One electron on the bare nuclei of C₄H₄N₂O (SMILES O=Nc1ccc[nH]1)

The 11 nuclei of C₄H₄N₂O are fixed by this idealized Z-matrix, in bohr and degrees:
O1
N2 O1 2.35
C3 N2 2.75 O1 114
C4 C3 2.6 N2 125 O1 180
C5 C4 2.7 C3 107 N2 180
C6 C5 2.6 C4 107 C3 0
N7 C6 2.6 C5 108 C4 0
H8 C4 2.05 C3 126 N2 0
H9 C5 2.05 C4 127 C3 180
H10 C6 2.05 C5 131 C4 180
H11 N7 1.9 C3 124 N2 0
One nonrelativistic electron in ℝ³ has H = −½Δ − Σ Zᵢ/rᵢ in atomic units. We enclose the deepest levels of this ion, C₄H₄N₂O⁴⁹⁺.

Bounds are rounded outwards (lower ones down, upper ones up). Percentages come from the printed numbers.

Near a nucleus Z, the other 10 attract by Φ + U₁ + U₂ + …, where the multipole Uₗ has the angular mean square (Mₗrˡ)²/(2l+1), so M₁ is the field. Its 1s level should be near e = −Z²/2 − Φ. Distances are shown rounded, but all sums use them unrounded.
O1: Φ = 7/2.35 + 6/4.28 + 6/6.73 + 6/8.49 + 6/7.77 + 7/5.23 + 1/7.69 + 1/10.5 + 1/9.26 + 1/4.91 ≈ 8.625, so e ≈ −40.625. The fields, 1.3 from N2, 0.33 from C3, 0.26 from N7, 0.13 from C4 and 6 more, combine to M₁ = 2.02; M₂ = 0.598 and M₃ = 0.230.
N2: Φ = 8/2.35 + 6/2.75 + 6/4.75 + 6/6.93 + 6/6.89 + 7/4.75 + 1/5.41 + 1/8.84 + 1/8.71 + 1/5.30 ≈ 10.662, so e ≈ −35.162. The fields, 1.4 from O1, 0.79 from C3, 0.31 from N7, 0.27 from C4 and 6 more, combine to M₁ = 1.70; M₂ = 0.666 and M₃ = 0.328.
C3: Φ = 8/4.28 + 7/2.75 + 6/2.6 + 6/4.26 + 6/4.22 + 7/2.57 + 1/4.15 + 1/6.25 + 1/6.15 + 1/3.96 ≈ 13.093, so e ≈ −31.093. The fields, 1.1 from N7, 0.93 from N2, 0.89 from C4, 0.44 from O1 and 6 more, combine to M₁ = 0.651; M₂ = 0.729 and M₃ = 0.308.
C4: Φ = 8/6.73 + 7/4.75 + 6/2.6 + 6/2.7 + 6/4.26 + 7/4.19 + 1/2.05 + 1/4.26 + 1/6.28 + 1/6.01 ≈ 11.319, so e ≈ −29.319. The fields, 0.89 from C3, 0.82 from C5, 0.40 from N7, 0.33 from C6 and 6 more, combine to M₁ = 1.72; M₂ = 0.528 and M₃ = 0.232.
C5: Φ = 8/8.49 + 7/6.93 + 6/4.26 + 6/2.7 + 6/2.6 + 7/4.21 + 1/4.26 + 1/2.05 + 1/4.24 + 1/6.05 ≈ 10.678, so e ≈ −28.678. The fields, 0.89 from C6, 0.82 from C4, 0.40 from N7, 0.33 from C3 and 6 more, combine to M₁ = 1.77; M₂ = 0.504 and M₃ = 0.225.
C6: Φ = 8/7.77 + 7/6.89 + 6/4.22 + 6/4.26 + 6/2.6 + 7/2.6 + 1/6.25 + 1/4.15 + 1/2.05 + 1/4.03 ≈ 11.013, so e ≈ −29.013. The fields, 1.0 from N7, 0.89 from C5, 0.34 from C3, 0.33 from C4 and 6 more, combine to M₁ = 1.83; M₂ = 0.546 and M₃ = 0.262.
N7: Φ = 8/5.23 + 7/4.75 + 6/2.57 + 6/4.19 + 6/4.21 + 6/2.6 + 1/6.17 + 1/6.19 + 1/4.06 + 1/1.9 ≈ 11.600, so e ≈ −36.100. The fields, 0.91 from C3, 0.89 from C6, 0.34 from C4, 0.34 from C5 and 6 more, combine to M₁ = 1.51; M₂ = 0.578 and M₃ = 0.257.

Cutting space into disjoint balls and their exterior, with Neumann conditions, lowers every level. For a nucleus alone in a ball of radius d, the slopes of hydrogen's regular s and p solutions at Zd give floors, in units of Z²: O (d = 1) has its first two levels above −0.501×64 and −0.159×64; N (d = 0.8) has its first two levels above −0.503×49 and −0.181×49; C (d = 0.9) has its first two levels above −0.504×36 and −0.183×36; H (d = 0.6) has no level under −2.557. In C3's ball the others attract by at most Σ Z/(distance − 0.9) ≈ 8/3.38 + 7/1.85 + 6/1.7 + 6/3.36 + 6/3.32 + 7/1.67 + 1/3.25 + 1/5.35 + 1/5.25 + 1/3.06, which rounds up to 18.5. The exterior's potential is harmonic, so it is lowest on some ball's surface. For each ball, here are that attraction, the floors under its first two levels, and the floor under the potential on its surface.
ball | others | first | second | surface
O1 | 12.1 | −44.2 | −22.3 | −20.1
N2 | 14.2 | −38.9 | −23.1 | −23.0
C3 | 18.5 | −36.7 | −25.1 | −25.2
C4 | 15.6 | −33.8 | −22.2 | −22.3
C5 | 14.7 | −32.9 | −21.3 | −21.4
C6 | 15.3 | −33.5 | −21.9 | −22.0
N7 | 15.5 | −40.2 | −24.4 | −24.3
H11 (the worst H) | 15.0 | −17.6 | – | −16.7
So at most 7 levels lie under ρ = −25.2, set by C3's surface, and the ground energy is at least −44.2, against −1250 for the united atom.

With that count, Temple's lower bound lies about σ²/(−25.2 − e) under the energy of a trial function with variance σ². A plain 1s has σ² ≈ M₁²/Z² + 9M₂²/2Z⁴ + 45M₃²/Z⁶. The factor 1 + Σ Uₗ(1/(lZ²) + r/((l+1)Z)), over l ≤ L, cancels those multipoles and gains about 9M₁²/4Z⁴ + 15M₂²/2Z⁶ + 525M₃²/8Z⁸.
O1: σ² ≈ 2.02²/64 + 0.598²/910 + 0.230²/5825 ≈ 0.064, and with every remainder bounded it is at most 0.065, costing 0.065/15.4 = 0.0042. Polarizing gains 0.0022 + 1.0×10⁻⁵ + 2.1×10⁻⁷, and leaves σ² ≤ 0.00060, 5.4×10⁻⁵, 4.1×10⁻⁵ for L = 1, 2, 3.
N2: σ² ≈ 1.70²/49 + 0.666²/534 + 0.328²/2614 ≈ 0.060, and with every remainder bounded it is at most 0.060, costing 0.060/9.96 = 0.0060. Polarizing gains 0.0027 + 2.8×10⁻⁵ + 1.2×10⁻⁶, and leaves σ² ≤ 0.00094, 0.00012, 6.2×10⁻⁵ for L = 1, 2, 3.
C3: σ² ≈ 0.651²/36 + 0.729²/288 + 0.308²/1037 ≈ 0.014, and with every remainder bounded it is at most 0.014, costing 0.014/5.89 = 0.0024. Polarizing gains 0.00074 + 8.5×10⁻⁵ + 3.7×10⁻⁶, and leaves σ² ≤ 0.0021, 0.00013, 2.1×10⁻⁵ for L = 1, 2, 3.
C4: σ² ≈ 1.72²/36 + 0.528²/288 + 0.232²/1037 ≈ 0.083, and with every remainder bounded it is at most 0.084, costing 0.084/4.12 = 0.020. Polarizing gains 0.0051 + 4.5×10⁻⁵ + 2.1×10⁻⁶, and leaves σ² ≤ 0.0016, 0.00030, 0.00023 for L = 1, 2, 3.
C5: σ² ≈ 1.77²/36 + 0.504²/288 + 0.225²/1037 ≈ 0.088, and with every remainder bounded it is at most 0.088, costing 0.088/3.48 = 0.025. Polarizing gains 0.0054 + 4.1×10⁻⁵ + 2.0×10⁻⁶, and leaves σ² ≤ 0.0016, 0.00031, 0.00026 for L = 1, 2, 3.
C6: σ² ≈ 1.83²/36 + 0.546²/288 + 0.262²/1037 ≈ 0.094, and with every remainder bounded it is at most 0.095, costing 0.095/3.81 = 0.025. Polarizing gains 0.0058 + 4.8×10⁻⁵ + 2.7×10⁻⁶, and leaves σ² ≤ 0.0019, 0.00039, 0.00030 for L = 1, 2, 3.
N7: σ² ≈ 1.51²/49 + 0.578²/534 + 0.257²/2614 ≈ 0.047, and with every remainder bounded it is at most 0.048, costing 0.048/10.9 = 0.0044. Polarizing gains 0.0021 + 2.1×10⁻⁵ + 7.5×10⁻⁷, and leaves σ² ≤ 0.00079, 7.1×10⁻⁵, 4.1×10⁻⁵ for L = 1, 2, 3.

Lehmann's method treats the 7 functions together: if (H−λ)(H−ρ) is negative on the span of m of them, m levels lie between λ and ρ. Terms between sites are bounded by Cauchy–Schwarz. This and Ritz's upper bounds take 1.0 s of interval arithmetic. The table has each level's enclosure without polarization, its widths before rounding as L grows, and the best enclosure.
level | near | L=0 | widths at L=1, 2, 3 | best | width/Φ
1 | O1 | [−40.6289, −40.6246] | 4×10⁻⁵, 3×10⁻⁶, 2×10⁻⁶ | [−40.626907, −40.626903] | 5×10⁻⁵%
2 | N7 | [−36.1041, −36.0997] | 7×10⁻⁵, 6×10⁻⁶, 3×10⁻⁶ | [−36.101907, −36.101903] | 3×10⁻⁵%
3 | N2 | [−35.1680, −35.1619] | 9×10⁻⁵, 1×10⁻⁵, 5×10⁻⁶ | [−35.164690, −35.164683] | 7×10⁻⁵%
4 | C3 | [−31.0956, −31.0931] | 0.0004, 2×10⁻⁵, 4×10⁻⁶ | [−31.093983, −31.093978] | 4×10⁻⁵%
5 | C4 | [−29.339, −29.318] | 0.0004, 7×10⁻⁵, 5×10⁻⁵ | [−29.32374, −29.32368] | 0.0005%
6 | C6 | [−29.039, −29.013] | 0.0005, 0.0001, 8×10⁻⁵ | [−29.01914, −29.01905] | 0.0008%
7 | C5 | [−28.703, −28.677] | 0.0004, 9×10⁻⁵, 7×10⁻⁵ | [−28.68324, −28.68316] | 0.0007%

The N levels spread over at least 0.937, from N7 up to N2. The C levels spread over at least 2.41, from C3 up to C5. To more digits C6's e is in [−29.0131385, −29.0131384], so level 6 lies between 0.00591 and 0.00601 below it. The balls' −44.2 was 8.8% too low.